Choosing among the T1 and T2′ conditions

Example 1: ethylene beside thioformaldehyde, 4.40 Å apart (singlet), in the valence orbitals of 6-31G

Ethylene beside thioformaldehyde, stacked in parallel 4.40 Å apart (atoms 1 to 6 are the first one's). Its nuclei are fixed at these points, in Å:
C1 0.658 −2.64 0
C2 −0.658 −2.64 0
H3 1.229 −2.64 0.914
H4 1.229 −2.64 −0.914
H5 −1.229 −2.64 −0.914
H6 −1.229 −2.64 0.914
C7 1.023 1.76 0
S −0.582 1.76 0
H9 1.59 1.76 −0.922
H10 1.59 1.76 0.922
We keep 24 electrons in 22 localized RHF/6-31G valence orbitals, freeze 16 core electrons and leave out everything beyond the span of the intrinsic atomic orbitals (built on a minimal ANO-RCC basis). Filled in Hartree–Fock: 1 = σ(C1–C2), 2 = πy(C1–C2), 3 = σ(C1–H3), 4 = σ(C1–H4), 5 = σ(C2–H5), 6 = σ(C2–H6), 7 = σ(C7–S), 8 = πy(C7–S), 9 = σ(C7–H9), 10 = σ(C7–H10), 11 = s(S), 12 = pz(S). Empty: 13 = σ*(C1–C2), 14 = πy*(C1–C2), 15 = σ*(C1–H3), 16 = σ*(C1–H4), 17 = σ*(C2–H5), 18 = σ*(C2–H6), 19 = σ*(C7–S), 20 = πy*(C7–S), 21 = σ*(C7–H9), 22 = σ*(C7–H10).

H is the Hamiltonian in these orbitals, defined by its integrals rounded to doubles, and E₀ is its lowest singlet energy, in this finite basis and not the continuum. Energies are in millihartree, measured from the Hartree–Fock energy, rounded to −514.46073 hartree. Hartree–Fock means the solution that our iterations reach, which need not be the lowest. Bounds are proved, rounding errors included, and other numbers are only computed. The bounds are rounded outwards, and the windows between them come from the printed numbers. A solve can stop short of its optimum, usually by under 0.1 millihartree, so two solves of the same program can differ slightly.

A lower bound L comes from a semidefinite program that writes H − L as a sum of squares, plus terms that vanish at this electron number and spin. The P, Q and G conditions supply the squares O†O in which O is a sum of terms a_p a_q (P), of terms a†_p a†_q (Q), or of terms a†_p a_q and a constant (G). The T2′ condition supplies (C + u)†(C + u) + (C + v)(C + v)†, whose three-body parts cancel. Here C is a sum of cubic terms a†_p a_q a_r, and u and v are sums of single annihilators. The T1 condition supplies C†C + CC† with C a sum of terms a_p a_q a_r. For a singlet, T1 and T2′ each split by the spin of C, into a doublet and a quartet part. The quartet part of T2′ has no u or v, so it is plain T2. The dual program minimizes the energy over one- and two-electron density matrices that give the vanishing terms a zero mean and no allowed square a negative one. No real state need have these relaxed density matrices. A square's mean is a quadratic form in its coefficients, so each condition says that this form's matrix has no negative eigenvalue. To write it, we normal-order the terms with respect to Hartree–Fock, and count distinct products of spin-orbital operators as orthonormal.

An upper bound comes from a trial state, for which we try two or more choices of orbitals and starting point, suggested by a rough solve with the whole T2′ doublet, and keep the most promising. Apart from the bound, we compute the state's second-order perturbation correction, from a random sample of its terms if there are too many to sum.

A selected-CI trial state of about 500,000 determinants in localized orbitals gives E₀ ≤ −250.6, and second-order perturbation theory would lower its energy by 0.24. P and G alone give E₀ ≥ −349.9, so the window between the bounds is 99.3 wide.

P, Q, G and the whole T2′ doublet give E₀ ≥ −252.3, a window of 1.7. All of T1 and the T2 quartet add less than 0.1 to that.

In full, the cubic conditions have 3542 rows (T1 doublet), 1540 rows (T1 quartet), 10648 rows (T2′ doublet) and 5082 rows (T2 quartet), one for each independent cubic term. We now start again without them, and add only some at a time, chosen by where their three orbital indices lie. Each round tries several additions, and keeps the one that gains most per new row. We stop after nine rounds, or sooner if we have fewer than four additions to try, or if what is left to gain is under 3% of the rise from our first bound to the whole T2′ doublet's. The sets of orbitals are these.
set | what it holds | orbitals
occupied | the filled orbitals | 1–12
empty | the empty orbitals | 13–22
π | the π bonds and antibonds | 2, 8, 14, 20
correlated | the orbitals whose occupation changes most in the trial state | 2, 8, 14, 19, 20

Before trying a change, we find the lowest and the fifth-lowest eigenvalue of the enlarged matrix at the present relaxed density matrices, in thousandths. A negative eigenvalue is a violation, and any above −0.05 is shown as 0.

For each cubic condition we consider all its rows, those with a repeated index, and those with at least one, two or three indices in each set. A round's candidates are the ones that would add at least 20 rows and at least 25% to our cubic rows, with only one of each size for each condition. If there are more than nine, we make a quick estimate of the lowest eigenvalue with each, and try the six with the lowest ratio of that to √(new rows), and three others at random. We also try Q in every round until we add it.

Round 1. We try Q and 9 of the 53 candidates.
addition | new rows | lowest eigenvalue | fifth
(a) Q, in full | 484 | −130.9 | −22.7
(b) T1 doublet, at least one index in the occupied set | 3212 | −80.4 | −79.2
(c) T1 doublet, at least one index in the empty set | 2970 | −125.3 | −123.1
(d) T1 doublet, all three indices in the π set | 20 | −39.6 | 0
(e) T1 doublet, all three indices in the correlated set | 40 | −39.8 | −5.1
(f) T1 doublet, a repeated index | 462 | −119.3 | −117.2
(g) T2′ doublet, all three indices in the π set | 64 | −50.6 | −12.9
(h) T2′ doublet, all three indices in the correlated set | 125 | −51.0 | −13.1
(i) T2′ doublet, at least one index in the correlated set | 5735 | −152.0 | −64.1
(j) T2 quartet, all three indices in the π set | 24 | −24.4 | 0
Gains (here and below, from the unrounded bounds), largest first: (i) 61.0, (c) 59.0, (b) 50.0, (a) 32.2, (f) 21.1, (e) 1.7, (h) 1.2, (g) 1.1, (d) 0.77, (j) 0.00.
We add (a), which gives E₀ ≥ −317.7, a window of 67.1.

Round 2, with 484 rows of Q. We try 9 of the 53 candidates.
addition | new rows | lowest eigenvalue | fifth
(a) T1 doublet, all three indices in the π set | 20 | −2.2 | 0
(b) T2′ doublet, at least two indices in the empty set | 4600 | −23.1 | −17.2
(c) T2′ doublet, at least two indices in the π set | 928 | −12.0 | −10.3
(d) T2′ doublet, at least one index in the π set | 4816 | −31.7 | −19.5
(e) T2′ doublet, at least two indices in the correlated set | 1400 | −13.8 | −10.4
(f) T2′ doublet, at least one index in the correlated set | 5735 | −31.9 | −19.6
(g) T2 quartet, all three indices in the empty set | 450 | −2.6 | −1.9
(h) T2 quartet, all three indices in the π set | 24 | −6.3 | 0
(i) T2 quartet, all three indices in the correlated set | 50 | −6.4 | 0
Gains, largest first: (b) 45.4, (f) 34.6, (d) 31.7, (e) 6.0, (c) 4.0, (g) 0.66, (a) 0.04, (h) 0.03, (i) 0.03.
We add (b), which gives E₀ ≥ −272.3, a window of 21.7.

Round 3, with 484 rows of Q and 4600 rows of T2′ doublet. We try 9 of the 22 candidates.
addition | new rows | lowest eigenvalue | fifth
(a) T1 doublet, at least one index in the occupied set | 3212 | −6.7 | −3.1
(b) T1 doublet, at least one index in the π set | 1604 | −6.7 | −3.1
(c) T1 doublet, at least one index in the correlated set | 1910 | −6.7 | −3.2
(d) T1 doublet, in full | 3542 | −6.7 | −3.3
(e) T1 quartet, at least one index in the empty set | 1320 | −1.8 | −1.4
(f) T1 quartet, in full | 1540 | −1.8 | −1.5
(g) T2′ doublet, at least one index in the π set | 2648 | −8.2 | −4.6
(h) T2′ doublet, at least one index in the correlated set | 2948 | −8.2 | −5.3
(i) T2 quartet, at least two indices in the empty set | 2190 | −2.2 | −0.7
Gains, largest first: (h) 9.7, (g) 8.2, (d) 6.3, (a) 4.8, (c) 2.5, (b) 2.3, (i) 1.6, (f) 0.86, (e) 0.67.
We add (h), which gives E₀ ≥ −262.6, a window of 12.0.

Round 4, with 484 rows of Q and 7548 rows of T2′ doublet. We try 9 of the 14 candidates.
addition | new rows | lowest eigenvalue | fifth
(a) T1 doublet, at least one index in the occupied set | 3212 | −2.7 | −0.9
(b) T1 doublet, at least one index in the empty set | 2970 | −1.2 | −1.0
(c) T1 doublet, at least one index in the correlated set | 1910 | −2.7 | −0.2
(d) T1 doublet, in full | 3542 | −2.7 | −1.2
(e) T2′ doublet, in full | 3100 | −3.0 | −2.8
(f) T2′ doublet, at least one index in the empty set | 2100 | −2.4 | −1.9
(g) T2 quartet, at least two indices in the occupied set | 2892 | −0.2 | 0
(h) T2 quartet, at least one index in the π set | 2328 | −0.4 | −0.1
(i) T2 quartet, in full | 5082 | −0.9 | −0.8
Gains, largest first: (e) 10.3, (f) 9.4, (d) 2.2, (b) 1.9, (i) 1.3, (a) 1.2, (c) 0.08, (h) 0.01, (g) 0.00.
We add (f), which gives E₀ ≥ −253.2, a window of 2.6.

Example 2: thioacetaldehyde, in the valence orbitals of 6-31G

The definitions and methods carry over from above, with every symbol now referring to this example.

Thioacetaldehyde (C₂H₄S, SMILES CC=S, with its heavy atoms numbered from the left). Its nuclei are fixed at these points, in Å:
C1 −0.243 −1.611 0
C2 0.527 −0.349 0
S −0.128 1.127 0
H4 0.02 −2.204 0.877
H5 0.02 −2.204 −0.877
H6 −1.313 −1.415 0
H7 1.61 −0.447 0
We keep 18 electrons in 16 localized RHF/6-31G valence orbitals, freeze 14 core electrons and leave out everything beyond the span of the intrinsic atomic orbitals (built on a minimal ANO-RCC basis). Filled in Hartree–Fock: 1 = σ(C1–C2), 2 = σ(C1–H4), 3 = σ(C1–H5), 4 = σ(C1–H6), 5 = σ(C2–S), 6 = πz(C2–S), 7 = σ(C2–H7), 8 = s(S), 9 = p(S). Empty: 10 = σ*(C1–C2), 11 = σ*(C1–H4), 12 = σ*(C1–H5), 13 = σ*(C1–H6), 14 = σ*(C2–S), 15 = πz*(C2–S), 16 = σ*(C2–H7).

Energies are in millihartree, measured from the Hartree–Fock energy, rounded to −475.48698 hartree.

A selected-CI trial state of about 500,000 determinants in localized orbitals gives E₀ ≤ −172.9, and second-order perturbation theory would lower its energy by 0.07. P, Q and G give E₀ ≥ −227.0, so the window between the bounds is 54.1 wide.

P, Q, G and the whole T2′ doublet give E₀ ≥ −174.4, a window of 1.5. All of T1 and the T2 quartet add less than 0.1 to that.

In full, the cubic conditions have 1360 rows (T1 doublet), 560 rows (T1 quartet), 4096 rows (T2′ doublet) and 1920 rows (T2 quartet), one for each independent cubic term. The sets of orbitals are these.
set | what it holds | orbitals
occupied | the filled orbitals | 1–9
π | the π bonds and antibonds | 6, 15
C2 | the orbitals that involve C2 | 1, 5–7, 10, 14–16
correlated | the orbitals whose occupation changes most in the trial state | 6, 14, 15

Round 1. We try 9 of the 46 candidates.
addition | new rows | lowest eigenvalue | fifth
(a) T1 doublet, at least one index in the occupied set | 1248 | −11.5 | −10.9
(b) T1 doublet, at least two indices in the π set | 58 | −1.0 | 0
(c) T1 doublet, all three indices in the C2 set | 168 | −8.8 | −7.0
(d) T1 quartet, all three indices in the C2 set | 56 | −4.4 | −1.6
(e) T2′ doublet, at least one index in the occupied set | 3753 | −33.2 | −24.2
(f) T2′ doublet, all three indices in the C2 set | 512 | −18.0 | −11.4
(g) T2′ doublet, at least two indices in the C2 set | 2048 | −24.9 | −17.5
(h) T2′ doublet, a repeated index | 736 | −15.2 | −11.9
(i) T2 quartet, at least one index in the π set | 646 | −7.8 | −6.4
Gains (here and below, from the unrounded bounds), largest first: (e) 51.9, (g) 26.2, (a) 25.3, (h) 14.1, (f) 11.5, (i) 7.9, (c) 5.7, (d) 1.3, (b) 0.03.
We add (c), which gives E₀ ≥ −221.3, a window of 48.4.

Round 2, with 168 rows of T1 doublet. We try 9 of the 43 candidates.
addition | new rows | lowest eigenvalue | fifth
(a) T1 doublet, in full | 1192 | −11.6 | −11.0
(b) T2′ doublet, at least two indices in the occupied set | 2430 | −23.3 | −17.6
(c) T2′ doublet, at least one index in the occupied set | 3753 | −30.1 | −24.1
(d) T2′ doublet, at least one index in the π set | 1352 | −17.1 | −9.7
(e) T2′ doublet, all three indices in the C2 set | 512 | −7.1 | −4.2
(f) T2′ doublet, at least one index in the C2 set | 3584 | −25.2 | −20.3
(g) T2′ doublet, a repeated index | 736 | −16.4 | −12.5
(h) T2′ doublet, in full | 4096 | −30.5 | −26.8
(i) T2 quartet, at least one index in the C2 set | 1696 | −8.5 | −7.4
Gains, largest first: (h) 46.9, (c) 46.2, (b) 36.2, (f) 34.0, (a) 23.6, (i) 16.3, (g) 10.6, (d) 8.0, (e) 5.8.
We add (a), which gives E₀ ≥ −197.7, a window of 24.8.

Round 3, with 1360 rows of T1 doublet. We try 9 of the 21 candidates.
addition | new rows | lowest eigenvalue | fifth
(a) T1 quartet, at least one index in the C2 set | 504 | −1.5 | −1.1
(b) T2′ doublet, at least two indices in the occupied set | 2430 | −9.4 | −6.3
(c) T2′ doublet, at least one index in the π set | 1352 | −10.4 | −2.9
(d) T2′ doublet, all three indices in the C2 set | 512 | −4.5 | −2.0
(e) T2′ doublet, at least one index in the C2 set | 3584 | −12.0 | −9.2
(f) T2′ doublet, at least one index in the correlated set | 1899 | −10.7 | −4.6
(g) T2′ doublet, a repeated index | 736 | −3.1 | −2.1
(h) T2′ doublet, in full | 4096 | −12.6 | −10.0
(i) T2 quartet, at least two indices in the occupied set | 1143 | −2.2 | −1.3
Gains, largest first: (h) 23.4, (e) 16.4, (b) 14.7, (f) 5.4, (c) 3.0, (d) 2.3, (i) 1.9, (g) 1.8, (a) 0.43.
We add (b), which gives E₀ ≥ −183.0, a window of 10.1.

Round 4, with 1360 rows of T1 doublet and 2430 rows of T2′ doublet.
addition | new rows | lowest eigenvalue | fifth
(a) T2′ doublet, at least one index in the occupied set | 1323 | −4.1 | −2.3
(b) T2′ doublet, at least one index in the C2 set | 1504 | −4.9 | −2.8
(c) T2′ doublet, in full | 1666 | −5.1 | −3.0
(d) T2 quartet, at least two indices in the occupied set | 1143 | −0.7 | −0.1
(e) T2 quartet, at least one index in the occupied set | 1773 | −1.1 | −0.6
(f) T2 quartet, at least two indices in the C2 set | 960 | −0.9 | −0.4
(g) T2 quartet, at least one index in the C2 set | 1696 | −1.2 | −0.7
(h) T2 quartet, in full | 1920 | −1.2 | −0.7
Gains, largest first: (c) 8.6, (a) 7.9, (b) 7.0, (h) 0.53, (g) 0.47, (e) 0.44, (f) 0.26, (d) 0.11.
We add (a), which gives E₀ ≥ −175.0, a window of 2.1.

Example 3: ethenethiol, in the valence orbitals of 6-31G

The definitions and methods carry over from above, with every symbol now referring to this example.

Ethenethiol (C₂H₄S, SMILES C=CS, with its heavy atoms numbered from the left). Its nuclei are fixed at these points, in Å:
C1 0.272 −1.646 0
C2 −0.51 −0.58 0
S 0.03 1.087 0
H4 1.346 −1.57 0
H5 −0.145 −2.637 0
H6 −1.587 −0.642 0
H7 1.336 0.82 0
We keep 18 electrons in 16 localized RHF/6-31G valence orbitals, freeze 14 core electrons and leave out everything beyond the span of the intrinsic atomic orbitals (built on a minimal ANO-RCC basis). Filled in Hartree–Fock: 1 = σ(C1–C2), 2 = π(C1–C2), 3 = σ(C1–H4), 4 = σ(C1–H5), 5 = σ(C2–S), 6 = σ(C2–H6), 7 = sp(S), 8 = p(S), 9 = σ(S–H7). Empty: 10 = σ*(C1–C2), 11 = π*(C1–C2), 12 = σ*(C1–H4), 13 = σ*(C1–H5), 14 = σ*(C2–S), 15 = σ*(C2–H6), 16 = σ*(S–H7).

Energies are in millihartree, measured from the Hartree–Fock energy, rounded to −475.47183 hartree.

A selected-CI trial state of about 1.9 million determinants in localized orbitals gives E₀ ≤ −170.8, and second-order perturbation theory would lower its energy by less than 0.01. P, Q and G give E₀ ≥ −220.3, so the window between the bounds is 49.5 wide.

P, Q, G and the whole T2′ doublet give E₀ ≥ −172.1, a window of 1.3. All of T1 and the T2 quartet add less than 0.1 to that.

In full, the cubic conditions have 1360 rows (T1 doublet), 560 rows (T1 quartet), 4096 rows (T2′ doublet) and 1920 rows (T2 quartet), one for each independent cubic term. The sets of orbitals are these.
set | what it holds | orbitals
occupied | the filled orbitals | 1–9
empty | the empty orbitals | 10–16
C1 | the orbitals that involve C1 | 1–4, 10–13
correlated | the orbitals whose occupation changes most in the trial state | 2, 5, 9, 11, 14, 16

Round 1. We try 9 of the 54 candidates.
addition | new rows | lowest eigenvalue | fifth
(a) T1 doublet, all three indices in the C1 set | 168 | −8.0 | −6.7
(b) T1 quartet, all three indices in the C1 set | 56 | −3.7 | −1.8
(c) T1 quartet, at least two indices in the correlated set | 170 | −2.6 | −1.1
(d) T2′ doublet, at least two indices in the occupied set | 2430 | −20.8 | −15.9
(e) T2′ doublet, at least two indices in the empty set | 1666 | −22.2 | −16.0
(f) T2′ doublet, all three indices in the C1 set | 512 | −16.4 | −12.1
(g) T2′ doublet, at least one index in the correlated set | 3096 | −26.7 | −17.4
(h) T2 quartet, all three indices in the C1 set | 224 | −7.7 | −5.7
(i) T2 quartet, at least two indices in the correlated set | 600 | −5.5 | −3.9
Gains (here and below, from the unrounded bounds), largest first: (d) 37.1, (e) 35.9, (g) 30.5, (f) 13.4, (a) 7.8, (h) 7.1, (i) 2.8, (b) 1.6, (c) 0.33.
We add (a), which gives E₀ ≥ −212.5, a window of 41.7.

Round 2, with 168 rows of T1 doublet. We try 9 of the 52 candidates.
addition | new rows | lowest eigenvalue | fifth
(a) T1 doublet, all three indices in the correlated set | 68 | −1.5 | −0.5
(b) T2′ doublet, at least one index in the occupied set | 3753 | −27.7 | −20.5
(c) T2′ doublet, at least two indices in the empty set | 1666 | −22.1 | −13.0
(d) T2′ doublet, at least one index in the empty set | 3367 | −25.5 | −22.8
(e) T2′ doublet, at least one index in the correlated set | 3096 | −23.4 | −19.6
(f) T2′ doublet, a repeated index | 736 | −13.1 | −9.5
(g) T2′ doublet, in full | 4096 | −28.1 | −24.3
(h) T2 quartet, at least one index in the occupied set | 1773 | −9.0 | −8.1
(i) T2 quartet, all three indices in the empty set | 147 | −1.5 | −0.7
Gains, largest first: (g) 40.4, (b) 39.6, (d) 39.5, (c) 28.6, (e) 25.3, (h) 17.3, (f) 9.3, (a) 0.21, (i) 0.08.
We add (c), which gives E₀ ≥ −183.9, a window of 13.1.

Round 3, with 168 rows of T1 doublet and 1666 rows of T2′ doublet. We try 9 of the 28 candidates.
addition | new rows | lowest eigenvalue | fifth
(a) T1 quartet, at least one index in the C1 set | 504 | −1.4 | −0.9
(b) T1 quartet, in full | 560 | −1.5 | −0.9
(c) T2′ doublet, in full | 2430 | −6.5 | −4.9
(d) T2′ doublet, at least one index in the empty set | 1701 | −5.0 | −3.6
(e) T2′ doublet, at least two indices in the C1 set | 1120 | −4.5 | −3.0
(f) T2′ doublet, at least one index in the C1 set | 2080 | −5.7 | −4.2
(g) T2′ doublet, at least two indices in the correlated set | 702 | −4.4 | −2.7
(h) T2′ doublet, at least one index in the correlated set | 1782 | −5.9 | −3.9
(i) T2 quartet, at least one index in the correlated set | 1470 | −2.8 | −1.3
Gains, largest first: (c) 11.8, (d) 10.9, (f) 8.8, (h) 7.3, (e) 6.4, (g) 4.3, (i) 0.92, (b) 0.38, (a) 0.31.
We add (d), which gives E₀ ≥ −173.0, a window of 2.2.

Example 4: vinyl bromide with its H4–C1–C2–Br dihedral at 0°, in the valence orbitals of 6-31G

The definitions and methods carry over from above, with every symbol now referring to this example.

Vinyl bromide (C₂H₃Br, SMILES C=CBr, with its heavy atoms numbered from the left), with its H4–C1–C2–Br dihedral at 0°. Its nuclei are fixed at these points, in Å:
C1 −0.298 0.307 −2.077
C2 −0.229 −0.525 −1.059
Br 0.119 0.046 0.714
H4 −0.16 1.368 −1.963
H5 −0.498 −0.058 −3.07
H6 −0.361 −1.593 −1.133
We keep 18 electrons in 15 localized RHF/6-31G valence orbitals, freeze 32 core electrons and leave out everything beyond the span of the intrinsic atomic orbitals (built on a minimal ANO-RCC basis). Filled in Hartree–Fock: 1 = σ(C1–C2), 2 = π(C1–C2), 3 = σ(C1–H4), 4 = σ(C1–H5), 5 = σ(C2–Br), 6 = σ(C2–H6), 7 = s(Br), 8 = p(Br), 9 = p′(Br). Empty: 10 = σ*(C1–C2), 11 = π*(C1–C2), 12 = σ*(C1–H4), 13 = σ*(C1–H5), 14 = σ*(C2–Br), 15 = σ*(C2–H6).

Energies are in millihartree, measured from the Hartree–Fock energy, rounded to −2649.46843 hartree.

A selected-CI trial state of about 1 million determinants in localized orbitals gives E₀ ≤ −151.6, and second-order perturbation theory would lower its energy by less than 0.01. P, Q and G give E₀ ≥ −194.9, so the window between the bounds is 43.3 wide.

P, Q, G and the whole T2′ doublet give E₀ ≥ −152.7, a window of 1.1. All of T1 and the T2 quartet add less than 0.1 to that.

In full, the cubic conditions have 1120 rows (T1 doublet), 455 rows (T1 quartet), 3375 rows (T2′ doublet) and 1575 rows (T2 quartet), one for each independent cubic term. The sets of orbitals are these.
set | what it holds | orbitals
occupied | the filled orbitals | 1–9
Br | the orbitals that involve Br | 5, 7–9, 14
empty | the empty orbitals | 10–15
correlated | the orbitals whose occupation changes most in the trial state | 2, 5, 11, 14

Round 1. We try 9 of the 53 candidates.
addition | new rows | lowest eigenvalue | fifth
(a) T1 doublet, at least two indices in the empty set | 394 | −6.6 | −5.4
(b) T1 doublet, at least one index in the correlated set | 680 | −10.8 | −8.3
(c) T2′ doublet, at least one index in the occupied set | 3159 | −25.6 | −19.5
(d) T2′ doublet, at least two indices in the empty set | 1188 | −20.7 | −14.0
(e) T2′ doublet, at least one index in the empty set | 2646 | −24.9 | −19.6
(f) T2′ doublet, at least one index in the correlated set | 2044 | −24.9 | −16.5
(g) T2′ doublet, a repeated index | 645 | −11.8 | −8.4
(h) T2 quartet, all three indices in the empty set | 90 | −2.1 | −1.1
(i) T2 quartet, at least two indices in the empty set | 549 | −11.0 | −6.9
Gains (here and below, from the unrounded bounds), largest first: (c) 41.6, (e) 41.4, (d) 31.9, (f) 24.6, (b) 12.9, (g) 12.2, (i) 11.8, (a) 6.5, (h) 0.22.
We add (d), which gives E₀ ≥ −163.0, a window of 11.4.

Round 2, with 1188 rows of T2′ doublet. We try 9 of the 29 candidates.
addition | new rows | lowest eigenvalue | fifth
(a) T1 doublet, at least one index in the correlated set | 680 | −3.1 | −1.6
(b) T2′ doublet, in full | 2187 | −6.0 | −4.8
(c) T2′ doublet, at least one index in the empty set | 1458 | −4.8 | −3.7
(d) T2′ doublet, at least two indices in the correlated set | 332 | −4.0 | −2.4
(e) T2′ doublet, at least one index in the correlated set | 1256 | −5.9 | −3.6
(f) T2′ doublet, a repeated index | 387 | −3.2 | −2.2
(g) T2 quartet, at least one index in the empty set | 1251 | −2.2 | −1.4
(h) T2 quartet, at least one index in the correlated set | 970 | −2.8 | −1.5
(i) T2 quartet, in full | 1575 | −2.8 | −1.8
Gains, largest first: (b) 10.3, (c) 9.6, (e) 5.8, (f) 4.5, (d) 3.4, (i) 1.9, (g) 1.5, (a) 0.89, (h) 0.85.
We add (f), which gives E₀ ≥ −158.5, a window of 6.9.

Round 3, with 1575 rows of T2′ doublet. We try 9 of the 23 candidates.
addition | new rows | lowest eigenvalue | fifth
(a) T1 doublet, at least two indices in the occupied set | 726 | 0 | 0
(b) T1 doublet, at least one index in the correlated set | 680 | −1.3 | −0.5
(c) T1 doublet, in full | 1120 | −1.4 | −0.7
(d) T2′ doublet, all three indices in the occupied set | 504 | −0.9 | −0.6
(e) T2′ doublet, in full | 1800 | −3.5 | −2.7
(f) T2′ doublet, at least one index in the Br set | 1440 | −2.0 | −1.3
(g) T2′ doublet, at least one index in the empty set | 1296 | −3.2 | −2.3
(h) T2′ doublet, at least one index in the correlated set | 1086 | −3.1 | −2.1
(i) T2 quartet, at least one index in the correlated set | 970 | −0.8 | −0.3
Gains, largest first: (e) 5.8, (g) 5.6, (h) 3.4, (f) 1.9, (c) 0.95, (d) 0.79, (b) 0.29, (i) 0.18, (a) 0.00.
We add (g), which gives E₀ ≥ −152.9, a window of 1.3.